Barta's bound for the XXZ model on a 14-site fragment of the square lattice

For 14 spins 1/2, H = Σ (SᵢˣSⱼˣ + SᵢʸSⱼʸ + 0.5 SᵢᶻSⱼᶻ) over 18 bonds: the path 7–8–…–11, 1–2, 2–3, 2–5, 3–6, 4–5, 4–9, 5–6, 5–10, 6–11, 8–12, 9–13, 10–14, 12–13, 13–14. Bound the lowest energy E with total Sᶻ = 0, and the step from E to the lowest energy with Sᶻ = 1.

Bounds are rounded outwards (lower ones down, upper ones up) unless marked “about”, and the stars' minima are rounded down. Errors and the step's range come from the printed bounds.

Rotating the sublattice {2,4,6,8,10,13} by π about z (Marshall) makes every exchange element −1/2, so E ≥ min Hψ/ψ for any ψ > 0 on the 3432 configurations with 7 spins down. If a counts antiparallel bonds, ψ = 1 has Hψ/ψ = 2.25 − 0.75a. As a is at most 17 and averages 18×2×7×7/(14×13) = 126/13, −10.5 ≤ E ≤ −5.019.

Take ψ = tᵃ with t = 1.19. Exchanging an antiparallel bond's spins adds −½t^(the change in a) to the diagonal energy. The worst configuration at each a:
a | configurations | down spins of the worst | Hψ/ψ
17 | 4 | {1,2,4,6,8,10,13} | −2 − ½(t⁻¹ + t⁻² + 6t⁻³ + 4t⁻⁴ + 3t⁻⁵ + 2t⁻⁶) ≥ −6.532
16 | 12 | {1,3,4,6,8,10,13} | −1.75 − ½(t + 1 + 2t⁻¹ + 2t⁻² + 3t⁻³ + 4t⁻⁴ + 2t⁻⁵ + t⁻⁶) ≥ −6.875
15 | 20 | {1,3,5,8,9,11,13} | −1.5 − ½(t + 3 + 2t⁻¹ + 2t⁻² + 3t⁻³ + 2t⁻⁴ + 2t⁻⁵) ≥ −6.950
14 | 64 | {1,3,5,7,9,10,12} | −1.25 − ½(2t² + 4t⁻¹ + 4t⁻² + 4t⁻³) ≥ −6.946
13 | 164 | {1,5,6,7,9,10,12} | −1 − ½(t² + 2t + 3 + 3t⁻¹ + 2t⁻² + 2t⁻³) ≥ −6.959
12 | 344 | {1,5,6,7,9,10,13} | −0.75 − ½(4t + 6 + 2t⁻¹) ≥ −6.971
11 | 516 | {2,3,4,7,9,11,13} | −0.5 − ½(2t² + 5t + 3 + t⁻¹) ≥ −6.812
10 | 652 | {1,3,4,6,8,9,13} | −0.25 − ½(t⁶ + t² + 4t + 2 + 2t⁻¹) ≥ −6.599
9 | 748 | {1,2,3,8,9,10,11} | −½(2t³ + 3t² + 3t + 1) ≥ −6.095
8 | 496 | {2,3,4,5,8,9,10} | 0.25 − ½(t⁵ + t³ + 3t² + 2t + 1) ≥ −5.600
7 | 244 | {1,2,4,5,8,9,10} | 0.5 − ½(2t⁵ + t³ + 2t² + t + 1) ≥ −5.241
6 | 120 | {4,5,6,8,9,10,11} | 0.75 − ½(2t⁵ + t⁴ + t³ + t + 1) ≥ −4.577
5 | 36 | {1…6,12} | 1 − ½(t⁶ + t⁴ + t³ + 2t) ≥ −3.456
4 | 8 | {1…7} | 1.25 − ½(t⁶ + t⁴ + t³ + t²) ≥ −2.724
3 | 4 | {1…6,11} | 1.5 − ½(2t⁴ + t²) ≥ −1.214
So E ≥ −6.971. Raising t worsens the row a = 12, and lowering it a = 13. Numerically, those values of a hold 22% and 16% of the true state's weight.

For comparison, a star of d bonds with Sᶻ = m has its lowest level at −Δ/4 − ½√((d+1)²/4 + (Δ² − 1)m²) if |m| ≤ (d − 1)/2, where Δ = 0.5 is the zz coupling. Its polarized states, at Δd/4, lie higher. H is the sum of the stars of 2, 3 and 4 bonds around {2,4,6,8,10,13}, with the minima −0.125 − ½√(1.5² − 0.75×0.5²), −0.125 − 4/4 and −0.125 − ½√(2.5² − 0.75×0.5²), so E ≥ −0.844 − 4×1.125 − 1.357 = −6.701.

The eigenvector certifies −6.03617 ≤ E ≤ −6.03616. Barta's and Rayleigh's bounds, each optimized, with parameters counted after symmetry and errors relative to that upper end:
  tᵃ (1 parameter): −6.968 (15%) and −5.834 (3.3%)
  a factor per bond (9 parameters): −6.575 (8.9%) and −5.934 (1.7%)
  + pairs at distance 2 (23 parameters, 0.2 s): −6.339 (5.0%) and −6.004 (0.53%)
  + all pairs (41 parameters, 0.3 s): −6.233 (3.3%) and −6.021 (0.25%)
Rayleigh's best t is about 1.289, and at its unrounded value Barta's bound is about −7.7.

With 6 spins down, such functions give [−6.167, −5.922]. So by them alone the step lies between −6.167 + 6.021 = −0.146 and −5.922 + 6.233 = 0.311, which doesn't even show its sign. That sector's eigenvector certifies [−5.93991, −5.93990], and the two eigenvectors narrow the difference to [0.09625, 0.09627].